Contact forces on a line: energy bounds for AAABBB with masses 6 : 1

Particles on a continuous line, at zero total momentum, have H = Σpᵢ²/2mᵢ − Σgᵢⱼ δ(xᵢ − xⱼ), with ħ = 1, masses m_A = 6 and m_B = 1, and couplings g_AA = 2, g_AB = 4 and g_BB = 1. Like particles are bosons. Bound the bottom E of the spectrum of AAABBB, and test its stability.

Bounds given as decimals are rounded outwards (lower ones down, upper ones up), and decimal values of ε down. Percentages come from the printed numbers.

Pairs. If the kinetic energy is shared out as Σaᵢⱼpᵢⱼ², with pᵢⱼ conjugate to xᵢ − xⱼ, each attractive pair contributes at least −g²/4a. With μ the reduced mass, the naive a = 1/(10μ) drops the pairs' overall motion, and Hall and Post's a = (mᵢ + mⱼ)/(2μΣm) does not. Their optimized version also mixes spectators' momenta into each pᵢⱼ (particles are numbered alphabetically). Percentages are gaps to the best upper bound, relative to its size.
The attractive pairs AA, AB and BB get a = (1/30, 7/60, 1/5) and E ≥ 3 × (−30) + 9 × (−240/7) + 3 × (−5/4) = −11265/28 (131%), or a = (2/21, 7/36, 2/21) and E ≥ 3 × (−21/2) + 9 × (−144/7) + 3 × (−21/8) = −12573/56 (29%). With p₁₂ = (p₁ − p₂)/2, p₁₄ = (p₁ − p₄)/2 + (37/128)(p₂ + p₃) + (41/128)(p₅ + p₆) and p₄₅ = (p₄ − p₅)/2, the shares can be a = (0.071736, 0.22123, 0.071180), rounded down, and E ≥ −215.1 (24%).

Orderings. Cut space into the orderings of the particles, and split each contact's g into shares y and y′ for the two orderings that meet there. In one ordering, give the particles numbers u that step up by y from left to right. Completing the squares |∂ᵢΨ + 2mᵢuᵢΨ|², with Σmu shifted to 0, absorbs those shares and leaves the energy ε = −2[Σmu² − (Σmu)²/Σm], so E ≥ min ε. One choice is y = g/2. Another is Barta's, 2mᵢuᵢ = −∂ᵢ ln ψ for ψ = exp(−Σκᵢⱼ|xᵢ − xⱼ|) with κ = μg, and then ε is ψ's local energy. Mirror images are counted together.
Here κ = 6 (AA), 24/7 (AB) and 1/2 (BB).
ordering | ε for y = g/2 | 2mu from ψ | its ε
AAABBB | −88 | −156/7, −72/7, 12/7, 65/7, 72/7, 79/7 | −1471/7
AABABB | −5626/21 | −156/7, −72/7, 17/7, 60/7, 72/7, 79/7 | −1231/7
AABBAB | −5512/21 | −156/7, −72/7, 17/7, 24/7, 108/7, 79/7 | −6985/49
AABBBA | −256 | −156/7, −72/7, 17/7, 24/7, 31/7, 156/7 | −5401/49
ABAABB | −1660/7 | −156/7, −31/7, −24/7, 60/7, 72/7, 79/7 | −8569/49
ABABAB | −3280/7 | −156/7, −31/7, −24/7, 24/7, 108/7, 79/7 | −991/7
ABABBA | −9673/21 | −156/7, −31/7, −24/7, 24/7, 31/7, 156/7 | −5353/49
ABBAAB | −1717/7 | −156/7, −31/7, −24/7, 24/7, 108/7, 79/7 | −991/7
BAAABB | −250/3 | −79/7, −108/7, −24/7, 60/7, 72/7, 79/7 | −10153/49
BAABAB | −5284/21 | −79/7, −108/7, −24/7, 24/7, 108/7, 79/7 | −8521/49
Halving is limited by ABABAB, where u = (0, 2, 4, 6, 8, 10) and E ≥ −2[620 − 90²/21] = −3280/7 (169%). Barta's choice is limited by AAABBB, and gives E ≥ −1471/7 (21%).

Best shares. Maximizing min ε, with y + y′ ≥ g at each contact, is a convex problem, whose solution is rounded here. The last column compares its multipliers with the orderings' probabilities in the best one-term trial state, each rounded so that they add up to 1.
ordering | y | ε | probability
AAABBB | 1, 1, 3.907, 0.5, 0.5 | −175.4 | 0.112 / 0.103
AABABB | 1, 1.99, 0.093, 3.646, 0.5 | −175.5 | 0.093 / 0.093
AABBAB | 1, 2.152, 0.5, 0.354, 3.445 | −175.4 | 0.056 / 0.064
AABBBA | 1, 2.289, 0.5, 0.5, 0.555 | −175.4 | 0.019 / 0.028
ABAABB | 0.116, 2.01, 1, 3.773, 0.5 | −175.4 | 0.109 / 0.109
ABABAB | 0.226, 1.848, 1.827, 0.227, 3.535 | −175.4 | 0.067 / 0.076
ABABBA | 0.333, 1.711, 2, 0.5, 0.465 | −175.5 | 0.023 / 0.033
ABBAAB | 0.364, 0.5, 2.173, 1, 3.667 | −175.4 | 0.065 / 0.075
BAAABB | 3.884, 1, 1, 3.903, 0.5 | −175.4 | 0.277 / 0.248
BAABAB | 3.774, 1, 2, 0.097, 3.636 | −175.5 | 0.179 / 0.171
So E ≥ −175.5, and with six decimals in y, E ≥ −175.4 (0.80%, 0.1 s).

Upper bounds. The state exp(−Σ c × gap between neighbours) is continuous if each rate c depends only on the two groups that the gap separates, and an ordering then has weight Π1/c, as does its mirror image.
Barta's ψ has c = 156/7 (A|AABBB), 79/7 (B|AAABB), 228/7 (AA|ABBB), 187/7 (AB|AABB), 151/7 (BB|AAAB), 216/7 (AAA|BBB) and 211/7 (AAB|ABB), and the weighted mean of its ε gives E ≤ −171.3. Rates (25, 11, 34, 29, 20, 29, 32) give −173.3, and a sum of six such terms gives −174.0 (11 s).

Result. The same method bounds the fragments, whose energies are the break-up thresholds. For the whole cluster, −175.4 ≤ E ≤ −174.0. The thresholds obey E(AAABB) ≥ −118.6, E(AABBB) ≥ −83.4, E(AAAB) + E(BB) ≥ −68.4 and E(AABB) + E(AB) ≥ −60.3, and the rest are no lower than the last, so AAABBB is stable by at least 55.